Choosing moments to bound the energy of an acyclic C₁₂H₁₄ non-Kekulé diradical in the Pariser–Parr–Pople model

The molecule is C₁₂H₁₄, with the SMILES [CH2]C(=C)C(=C)C=CC(=C)C([CH2])=C. Its 12 carbons, numbered in that order, have one π orbital each, and the 11 bonds are 1–2–3, 4–5, 6–7–8–9, 10–11, 2–4, 4–6, 8–10 and 10–12. The Hamiltonian is H = −t Σ hᵢⱼ + U Σ nᵢ↑nᵢ↓ + Σ Vᵢⱼ(nᵢ − 1)(nⱼ − 1), where hᵢⱼ = Σσ (c†ᵢσ cⱼσ + h.c.) hops along a bond. Here t = 2.4 eV and U = 11.26 eV. The geometry is idealized as flat, with bonds of 1.4 Å and 120° angles; 1–2–4–5, 2–4–6–7, 4–6–7–8, 6–7–8–10 and 7–8–10–11 are trans. The last sum has each pair of atoms once. At r Å apart, Vᵢⱼ is Ohno's form U/√(1 + (Ur/14.4)²) rounded to 0.01 eV, which at the shortest distances gives 7.59 eV at 1.40 Å, 5.25 eV at 2.425 Å and 4.68 eV at 2.80 Å.

E₀ is the lowest energy of this finite lattice model with 12 π electrons. Which of 11 families of constraints raise a lower bound on it most cheaply?

Bounds are rounded outwards (lower ones down, upper ones up), and in the table of candidates, shares between 1.5% and 2% are rounded down. Unless stated otherwise, gaps and percentages come from the printed numbers.

The Hückel levels are ±5.164, ±4.668, ±3.044, ±2.150, ±1.010 and 0 (twice) eV, so 12 free electrons leave an open shell, with two in the two orbitals at 0 eV, at a total of −32.07 eV. With the interaction, the best determinant found, which breaks spin symmetry with |n↑ − n↓| up to 0.69, gives E₀ ≤ −21.249 eV, and a Lanczos vector of spin 0 over 853,776 determinants gives E₀ ≤ −22.695 eV. Their difference, 1.446 eV, serves as the correlation energy.

A ground state makes the matrix ⟨A†B⟩ positive semidefinite for A, B in any list of operators, and has ⟨A†(Σnᵢ − 12)⟩ = 0, so the least ⟨H⟩ under these conditions is a lower bound. The first list has 1, cᵢσ, nᵢ, nᵢ↑nᵢ↓, cᵢ↑cᵢ↓, the spins Sᵢ and their adjoints. Averaging over spin rotations, particle–hole conjugation and the symmetry (1↔12, 2↔10, 3↔11, 4↔8, 5↔9, 6↔7) leaves 171 unknown moments, and the bound is −32.071 eV, which up to rounding is no better than dropping the interaction. No state has the optimal moments found. They make atom 2 empty, single and double with probabilities p₀ = 0.000, p₁ = 1.000 and p₂ = 0.000, for which Cauchy–Schwarz limits √(⟨h₁₂⟩² + ⟨h₂₃⟩² + ⟨h₂₄⟩²) to √(8p₁)(√p₀ + √p₂) = 0.00, yet they have √(1.323² + 1.323² + 0.696²) = 2.00.

At atom 2 the equations of motion are
  [c₂↑, H] = −2.4c₁↑ − 2.4c₃↑ − 2.4c₄↑ + 11.26n₂↓c₂↑ + φc₂↑,
  [n₂↓c₂↑, H] = 11.26n₂↓c₂↑ + φn₂↓c₂↑ − 2.4(n₂↓c₁↑ − S⁻₂c₁↓ + c†₁↓c₂↑c₂↓) − 2.4(n₂↓c₃↑ − S⁻₂c₃↓ + c†₃↓c₂↑c₂↓) − 2.4(n₂↓c₄↑ − S⁻₂c₄↓ + c†₄↓c₂↑c₂↓),
where φ = 7.59(n₁ − 1) + 7.59(n₃ − 1) + 7.59(n₄ − 1) + 5.25(n₅ − 1) + … is the potential of the other atoms.
They suggest some of these 11 candidates, each taken together with adjoints, spin-rotated images and i ↔ j:
- Hubbard operators: nᵢ↓cᵢ↑ on the 12 atoms
- hops: Σσ c†ᵢσ cⱼσ on the 11 bonds
- triplet pairs: cᵢ↑cⱼ↑ on the 11 bonds
- spin-dressed electrons: Sᶻᵢcⱼ↑ + S⁻ᵢcⱼ↓ on the 11 bonds
- charge-dressed electrons: nᵢcⱼ↑ on the 11 bonds
- electron triples: cᵢ↑cᵢ↓cⱼ↑ on the 11 bonds
- distant spin dressings: Sᶻᵢcₖ↑ + S⁻ᵢcₖ↓ on the 14 pairs i, k two bonds apart
- distant pair dressings: c†ₖ↓cᵢ↑cᵢ↓ on the 14 pairs i, k two bonds apart
- two-site density matrices: ρ ⪰ 0 on the 11 bonds
- three-site density matrices: ρ ⪰ 0 on the 14 connected triples
- stationarity conditions: ⟨[H, A†B]⟩ = 0, true of any eigenstate, for A and B of the form cᵢ↑ or nᵢ↓cᵢ↑

Each round tries every candidate left. The table gives the share of the remaining gap that it closes, and in brackets the moments that it adds. Of those that close at least 2% and a third of the round's largest share, the best per added moment is kept. A row ends when its family is kept. We stop after six rounds. Figures for sets whose bounds aren't printed use unrounded values.

candidate | round 1 | round 2 | round 3 | round 4 | round 5 | round 6
Hubbard operators | 53% (51) | 42% (45)
hops | 46% (115) | 34% (115) | 31% (115)
triplet pairs | 0% (30) | 0% (30) | 0% (30) | 0% (30) | 0% (23) | 0% (23)
spin-dressed electrons | 0% (114) | 38% (108) | 31% (163) | 60% (163)
charge-dressed electrons | 44% (114) | 26% (108) | 42% (163) | 36% (163) | 31% (238) | 26% (210)
electron triples | 0% (73) | 1.9% (67) | 0% (67) | 0% (67) | 0.1% (60) | 1.8% (46)
distant spin dressings | 0% (165) | 5% (165) | 17% (235) | 43% (235) | 38% (347) | 9% (347)
distant pair dressings | 0% (175) | 1% (175) | 12% (245) | 10% (245) | 3% (372) | 6% (344)
two-site density matrices | 27% (6)
three-site density matrices | 54% (258) | 36% (252) | 31% (238) | 56% (210) | 54% (175)
stationarity conditions | 0% (66) | 0% (66) | 0% (66) | 0% (66) | 0% (66) | 0% (66)

round | added | moments | largest block | seconds for the kept set | E₀ ≥ | gap/correlation energy
1 | two-site density matrices | 177 | 7 | 0.3 | −29.498 | 470%
2 | Hubbard operators | 222 | 12 | 0.2 | −26.637 | 273%
3 | hops | 337 | 13 | 0.3 | −25.415 | 188%
4 | spin-dressed electrons | 500 | 23 | 0.3 | −23.787 | 76%
5 | three-site density matrices | 675 | 23 | 1.4 | −23.193 | 34%
6 | charge-dressed electrons | 885 | 34 | 3.7 | −23.066 | 26%

The spin-dressed electrons work together with the two-site density matrices: they raise the bound by under 0.001 eV in round 1, but by 2.603 eV in round 2. Once the three-site density matrices are in, the gain from distant spin dressings falls from 0.417 eV to 0.044 eV. Leaving one family out of the final set multiplies its gap by 1.00 (two-site density matrices), 1.35 (Hubbard operators), 3.8 (hops), 2.5 (spin-dressed electrons), 2.0 (three-site density matrices) and 1.34 (charge-dressed electrons).

Here are some uncertified moments of the optima found, beside the symmetry-averaged trial state's. Spin correlations are left out where the energy needn't fix them yet.

moment | round 1 | round 2 | round 6 | trial state
⟨n₁↑n₁↓⟩ | 0.057 | 0.092 | 0.108 | 0.109
⟨n₂↑n₂↓⟩ | 0.072 | 0.201 | 0.199 | 0.199
⟨n₃↑n₃↓⟩ | 0.061 | 0.094 | 0.110 | 0.112
⟨n₄↑n₄↓⟩ | 0.077 | 0.205 | 0.195 | 0.195
⟨n₅↑n₅↓⟩ | 0.077 | 0.146 | 0.143 | 0.153
⟨h₁₂⟩ | 1.256 | 1.279 | 1.234 | 1.241
⟨h₂₃⟩ | 1.295 | 1.290 | 1.243 | 1.257
⟨h₂₄⟩ | 0.844 | 0.715 | 0.683 | 0.617
⟨h₄₅⟩ | 1.439 | 1.520 | 1.521 | 1.598
⟨h₄₆⟩ | 1.080 | 0.960 | 0.845 | 0.769
⟨S₁·S₂⟩ | – | – | −0.259 | −0.261
⟨S₂·S₃⟩ | – | – | −0.261 | −0.264
⟨S₂·S₄⟩ | – | – | −0.079 | −0.058
⟨S₄·S₅⟩ | – | – | −0.357 | −0.381

The mean occupations per one-electron orbital, each rounded on its own, are:

level | round 1 | round 2 | round 6 | trial state
−5.164 | 1.995 | 1.994 | 1.972 | 1.967
−4.668 | 1.988 | 1.991 | 1.965 | 1.955
−3.044 | 2.000 | 1.978 | 1.937 | 1.931
−2.150 | 1.988 | 1.958 | 1.897 | 1.896
−1.010 | 1.981 | 1.817 | 1.793 | 1.831
0.000 | 1.000 | 1.000 | 1.000 | 1.000
1.010 | 0.019 | 0.183 | 0.207 | 0.169
2.150 | 0.012 | 0.041 | 0.103 | 0.104
3.044 | 0.0004 | 0.022 | 0.063 | 0.069
4.668 | 0.012 | 0.009 | 0.035 | 0.045
5.164 | 0.005 | 0.006 | 0.028 | 0.033

With the multipliers checked in interval arithmetic, the families kept give −23.066 ≤ E₀ ≤ −22.695 eV. For the plain Hubbard model on the same graph, in units of t, here is the bracket with the first list and Hubbard operators, and the share of it that one more family closes.

model | Hubbard, U = 1t | Hubbard, U = 2t | Hubbard, U = 4t
E₀ ≤ | −10.866 | −8.866 | −6.117
E₀ ≥ | −11.179 | −9.520 | −7.205
hops | 0% | 0% | 0%
triplet pairs | 0% | 0% | 0%
spin-dressed electrons | 65% | 62% | 59%
charge-dressed electrons | 15% | 16% | 18%
electron triples | 0% | 0% | 0%
distant spin dressings | 66% | 56% | 38%
distant pair dressings | 18% | 8% | 3%
two-site density matrices | 0% | 0% | 0%
three-site density matrices | 49% | 35% | 31%
stationarity conditions | 0% | 0% | 0%